Three lower bounds compared for a three-term power-law potential in three dimensions

(a) A particle in three dimensions has H = −∇² + V with V = r² − 10/r + 4/r² (ħ²/2m = 1). E₀ is its lowest energy with angular momentum ℓ = 1. Bound E₀ by a solvable potential, by a factorization and by Temple's inequality.
(b) As in (a), with V = r² − 16/r + 4/r².

Bounds are rounded outwards (lower ones down, upper ones up), and energy variances are rounded up. Gaps, percentages and ratios of misses come from the rounded numbers as printed.

(a) Writing ψ = rYf(r), with Y a spherical harmonic, makes f a radial function in 5 dimensions, with ∇²f = f″ + 4f′/r and weight r⁴.

The Kratzer potential V₀ = 4/r² − 15/r has levels eₙ = −225/(4(n + 3)²). Since
  r(V − V₀ − 11/2) = r³ − 11r/2 + 5 = (r − 4/3)²(r + 119/48) + (3/16)(r − 16/9)² ≥ 0
min–max gives E₀ ≥ −25/4 + 11/2 = −3/4.

For real W(r), integrating ‖f′ + Wf‖² by parts gives H = A†A + U, with A = d/dr + W and U = V + div W − W², where div W = W′ + 4W/r (it is enough to treat f that vanish near r = 0). As A†A ≥ 0, E₀ ≥ inf U, and a number lies under U if the difference can be written with no negative term. With W = br + a, U = (1 − b²)r² − 2abr + 5b − a² + (4a − 10)/r + 4/r², and inf U is largest near a = 0.501 and b = 0.970. For W = 9r/10 + 3/5,
  div W = 9/2 + 12/(5r) and W² = 81r²/100 + 27r/25 + 9/25
  U = 19r²/100 − 27r/25 + 207/50 − 38/(5r) + 4/r²
  r²(U + 9/20) = 19r⁴/100 − 27r³/25 + 459r²/100 − 38r/5 + 4 = (r − 1)²[(19/100)(r − 35/19)² + 251/760] + (81/40)(r − 11/9)² ≥ 0
so E₀ ≥ −9/20 = −0.45.

Let E₁ be the next level in this sector. The isotonic potential V₀ = r² − 5/(4r²) has levels eₙ = 4n + 4. Since
  r²(V − V₀ + 24/5) = 24r²/5 − 10r + 21/4 = (24/5)(r − 25/24)² + 1/24 ≥ 0
min–max gives E₁ ≥ 8 − 24/5 = 16/5. If E₁ ≥ ρ, then (H − E₀)(H − ρ) ≥ 0, so a state of mean energy η < ρ and variance σ² gives Temple's bounds η − σ²/(ρ − η) ≤ E₀ ≤ η.

For f = (1 + 2r)φ with φ = r e^(−3r), Hf = (2r³ + r² − 18r + 19 − 4/r)φ. Averaging over the normalized φ², ⟨rⁿ⁺¹⟩/⟨rⁿ⟩ = (n + 7)/6, so ⟨1/r²⟩ = 6/5, ⟨1/r⟩ = 1, ⟨r⟩ = 7/6, ⟨r²⟩ = 14/9, ⟨r³⟩ = 7/3, ⟨r⁴⟩ = 35/9, ⟨r⁵⟩ = 385/54 and ⟨r⁶⟩ = 385/27. Then
  ‖f‖² = ⟨4r² + 4r + 1⟩ = 56/9 + 14/3 + 1 = 107/9
  (f, Hf) = ⟨4r⁴ + 4r³ − 35r² + 20r + 11 − 4/r⟩ = 140/9 + 28/3 − 490/9 + 70/3 + 11 − 4 = 7/9
  ‖Hf‖² = ⟨4r⁶ + 4r⁵ − 71r⁴ + 40r³ + 346r² − 692r + 505 − 152/r + 16/r²⟩ = 1540/27 + 770/27 − 2485/9 + 280/3 + 4844/9 − 2422/3 + 505 − 152 + 96/5 = 88/15
so η = (7/9)/(107/9) = 7/107 and σ² = (88/15)/(107/9) − (7/107)² < 0.49. Thus E₀ ≥ 7/107 − 0.49/(16/5 − 7/107) > −0.091.

So −0.091 ≤ E₀ ≤ 0.066, a gap of 2.8% of the height above the bottom of the well (5.67). Numerically (uncertified) E₀ ≈ 0.0091. On the same scale the lower bounds −0.750, −0.450 and −0.091 miss it by 13%, 8.1% and 1.8%, and the upper by 1.0%. Here Temple's inequality comes 0.4591/0.1001 ≈ 4.6 times closer than the factorization.

(b) The Kratzer potential V₀ = 4/r² − 18/r has levels eₙ = −81/(n + 3)². Since
  r(V − V₀ − 3) = r³ − 3r + 2 = (r − 1)²(r + 2) ≥ 0
min–max gives E₀ ≥ −9 + 3 = −6.

With W = kr + b + a/r, U = (1 − k²)r² − 2bkr − 2ak − b² + 5k + (−2ab + 4b − 16)/r + (−a² + 3a + 4)/r², and inf U is largest near a = −0.911, b = 2.38 and k = 0.559. For W = 11r/20 + 12/5 − 23/(25r),
  div W = 11/4 + 48/(5r) − 69/(25r²) and W² = 121r²/400 + 66r/25 + 1187/250 − 552/(125r) + 529/(625r²)
  U = 279r²/400 − 66r/25 − 999/500 − 248/(125r) + 246/(625r²)
  r²(U + 111/20) = 279r⁴/400 − 66r³/25 + 444r²/125 − 248r/125 + 246/625 = (r − 4/3)²[(279/400)(r − 52/93)² + 218/104625] + (8/675)(r − 13/30)² ≥ 0
so E₀ ≥ −111/20 = −5.55.

The Kratzer potential V₀ = 4/r² − 24/r has levels eₙ = −144/(n + 3)². Since
  r(V − V₀ − 15/2) = r³ − 15r/2 + 8 = r(r − 3/2)² + 3(r − 13/8)² + 5/64 ≥ 0
min–max gives E₁ ≥ −9 + 15/2 = −3/2.

For f = φ = r e^(−3r), (H + 9)f = (r² + 2/r)φ. Averaging over the normalized φ², ⟨rⁿ⁺¹⟩/⟨rⁿ⟩ = (n + 7)/6, so ⟨1/r²⟩ = 6/5, ⟨1/r⟩ = 1, ⟨r⟩ = 7/6, ⟨r²⟩ = 14/9 and ⟨r⁴⟩ = 35/9. Then
  (f, (H + 9)f) = ⟨r² + 2/r⟩ = 14/9 + 2 = 32/9
  ‖(H + 9)f‖² = ⟨r⁴ + 4r + 4/r²⟩ = 35/9 + 14/3 + 24/5 = 601/45
so η = −9 + 32/9 = −49/9 and σ² = 601/45 − (32/9)² = 289/405. Thus E₀ ≥ −49/9 − (289/405)/(−3/2 + 49/9) = −1997/355 > −5.626.

So −5.550 ≤ E₀ ≤ −5.444, a gap of 1.0% of the height above the bottom of the well (10.2). Numerically (uncertified) E₀ ≈ −5.5185. On the same scale the lower bounds −6.000, −5.550 and −5.626 miss it by 4.7%, 0.31% and 1.1%, and the upper by 0.73%. Here the factorization comes 0.1075/0.0315 ≈ 3.4 times closer than Temple's inequality.